Frustrating spins 1/2 on a 10-site fragment of the face-centred cubic lattice

All 10 sites have spin s = 1/2. H = Σ J Sᵢ·Sⱼ over 18 bonds:
J = 1 on 1–2, 1–3, 1–4, 2–5, 2–6, 3–6, 4–6, 5–7, 5–10, 6–10, 7–8, 7–9, 8–10, 9–10
J = x on 2–3, 2–4, 5–8, 5–9
As x rises from 0, bound the first point x* at which the ground state's total spin changes.

Bounds are rounded outwards (lower ones down, upper ones up), and the intercepts and slopes of the states' lines are rounded up.

Write H = A + xB. For x ≤ 0, Lieb–Mattis applies to the sublattices {1,5,6,8,9} and {2,3,4,7,10}, of spins 5×1/2 = 5/2 and 5×1/2 = 5/2, so S = 0. Let E be the lowest energy with S = 0, and F that of the other 5 sectors. Certified diagonalization (<0.1 s) gives, at x = 0:
S | multiplets | energy ≥ | slope ⟨B⟩ ≤
0 | 42 | −5.517 | 0.911
1 | 90 | −5.152 | 0.935
2 | 75 | −3.914 | 0.937
3 | 35 | −2.096 | 0.929
The 2 sectors left out have energy ≥ 0.368.

Split B into solvable pieces, with S(…) summing spins:
  S₂·S(3,4) ≥ −(1/2)×(1 + 1) = −1; likewise S₅·S(8,9)
So B ≥ −2×1 = −2. By Weyl, F ≥ −5.152 − 2x while E's state at x = 0 gives E ≤ −5.516 + 0.911x, so x* ≥ 0.364/2.911 ≥ 0.125.

E and F are concave, so they lie above their chords and below their states' lines ⟨A⟩ + x⟨B⟩. The spin holds while one of E's lines is under F's chords, and has changed once one of F's lines is under E's chords.
x = 2: E ≥ −6.559 with line −2.652 − 1.952x, and F ≥ −6.068 (S = 1) with line −2.14 − 1.963x.
  −5.516 + 0.911x minus F's chord is −0.364 at 0 and 2.374 at 2, so x* ≥ 2×0.364/2.738 ≥ 0.26.
x = 1: E ≥ −4.916 with line −4.494 − 0.42x, and F ≥ −4.467 (S = 1) with line −4.422 − 0.043x.
  [0, 1] is safe: at worst, where two of E's lines meet at 1.022/1.331, −4.816 < −4.627.
  [1, 2] is safe: at worst, where two of E's lines meet at 1.842/1.532, −4.998 < −4.791.

So S = 0 for every x up to 2, and x* is larger, if it exists. Classical spins start to cant near 0.667. Further diagonalization finds a ground state with S = 0 at x = 3, 5 and 10.